Lower bounds from smaller clusters, for charges (−1, +3, −1, −1, −1) of masses (5, 1.5, 1, 1, 1)

Five point charges move in continuous three-dimensional space, with H = Σ pᵢ²/2mᵢ + Σᵢ<ⱼ qᵢqⱼ/rᵢⱼ and ħ = 1. Particles 1 to 5 have charges −1, +3, −1, −1, −1 and masses 5, 1.5, 1, 1, 1. E is the bottom of the spectrum, at zero total momentum. No exclusion principle is imposed, as if identical particles were bosons or all had different internal states. Labels such as 12 name groups of particles. Bound E by splitting H.

Bounds are rounded outwards (lower ones down, upper ones up). Gaps, and percentages of them, come from the printed numbers.

If H is split into pieces, E is at least the sum of their ground energies. An attraction −g/r with kinetic energy νk²/2, where the momentum k is conjugate to the separation, has the ground energy −g²/(2ν). An isolated pair has ν = 1/mᵢ + 1/mⱼ:
attracting pairs | g | ν | energy alone
12 | 3 | 13/15 | −5.192
23, 24, 25 | 3 | 5/3 | −2.7

Drop the repulsions (13, 14, 15, 34, 35, 45) and divide each particle's kinetic energy equally among its attractions. Rounded down, the pairs get ν₁₂ = 11/30; ν₂₃ = ν₂₄ = ν₂₅ = 7/6, so E ≥ −½[9/(11/30) + 3 × 9/(7/6)] ≥ −23.845. Better, particle 2 gives all to 12. Then ν₁₂ = 13/15; ν₂₃ = ν₂₄ = ν₂₅ = 1, and E ≥ −½[9/(13/15) + 3 × 9/1] ≥ −18.693.

At zero total momentum p₁ can be eliminated, and any combination Σcₙpₙ with cⱼ − cᵢ = 1 (and c₁ = 0) is conjugate to the separation of i and j. A semidefinite program picks
k₁₂ = p₂ + 0.497p₃ + 0.497p₄ + 0.497p₅, ν₁₂ = 0.769
k₂₃ = −0.152p₂ + 0.848p₃ + 0.004p₄ + 0.004p₅, ν₂₃ = 1.402
k₂₄ = −0.152p₂ + 0.004p₃ + 0.848p₄ + 0.004p₅, ν₂₄ = 1.402
k₂₅ = −0.152p₂ + 0.004p₃ + 0.004p₄ + 0.848p₅, ν₂₅ = 1.402
To three decimals, Σνk² is 0.866p₂² + 1.198p₃² + 1.198p₄² + 1.198p₅² + 0.4p₂·p₃ + 0.4p₂·p₄ + 0.4p₂·p₅ + 0.399p₃·p₄ + 0.399p₃·p₅ + 0.399p₄·p₅, and twice the kinetic energy is 0.867p₂² + 1.2p₃² + 1.2p₄² + 1.2p₅² + 0.4p₂·p₃ + 0.4p₂·p₄ + 0.4p₂·p₅ + 0.4p₃·p₄ + 0.4p₃·p₅ + 0.4p₄·p₅. Unrounded, the latter minus the former is positive semidefinite. So E ≥ −½[9/0.769 + 3 × 9/1.402] ≥ −15.481.

A triple can also keep part of a repulsion. Each takes a positive part of the kinetic form, which fixes its three ν (rounded here, with their shares of the isolated values; the rest of each is spent in triples that lack that pair). Its energy is at least inf (hφ)/φ for its Hamiltonian h and any φ > 0 (Barta). Here log φ is a polynomial of 255 terms in compactified distances, and Bernstein expansions verify the infimum. With optimized shares:
123 (and likewise 124, 125): potential −1/r₁₂ − 1.11/r₂₃ + 1/r₁₃, with ν₁₂ = 0.2829 (33%), ν₂₃ = 0.4609 (28%), ν₁₃ = 0.1444 (12%). Its pair 12 alone would have −1.767, and the triple is above −1.8625.
234 (and likewise 235, 245): potential −0.945/r₂₃ − 0.945/r₂₄ + 1/r₃₄, with ν₂₃ = 0.5399 (32%), ν₂₄ = 0.5399 (32%), ν₃₄ = 0.5425 (27%). Its pair 23 alone would have −0.8270, and the triple is above −0.8470.
So E ≥ −3 × 1.8625 − 3 × 0.8470 ≥ −8.129.

From above, 300 correlated Gaussians give E ≤ −7.667, in ball arithmetic. Relative to that energy:
pieces | E ≥ | gap | seconds
pairs, equal shares | −23.845 | 211% | –
pairs, tuned shares | −18.693 | 144% | –
pairs, mixed momenta | −15.481 | 102% | 0.03
triples | −8.129 | 6.0% | 40
Thus −8.129 ≤ E ≤ −7.667, from the row for triples. Triples close 94% of the gap that pairs leave.

The rest is uncertified. The triples' own trial energies add up to −8.042, so up to about 19% of their gap comes from bounding them, and the rest from the splitting. With the repulsions dropped, the best triples would give about −15.3. In the Gaussian state the repulsion is 2.97 (13, 14, 15) and 1.75 (34, 35, 45), or 60% of the pairs' gap of 7.814. Each triple's mean in that state exceeds its bound. The last column is the loss, relative to |E|, of the best splitting without that triple and its copies.
triple | mean | excess, over all copies | loss without it
123 (×3) | −1.7790 | 0.2505 | 49%
234 (×3) | −0.7769 | 0.2103 | 30%

The relaxations' optimal ⟨1/r⟩, beside the Gaussian state's:
pairs | coupling | pairs' optimum | triples' optimum | Gaussians
12 | −3 | 3.90 | 3.3 | 3.42
13, 14, 15 | +1 | dropped | 0.92 | 0.990
23, 24, 25 | −3 | 2.14 | 1.1 | 1.09
34, 35, 45 | +1 | dropped | 0.48 | 0.583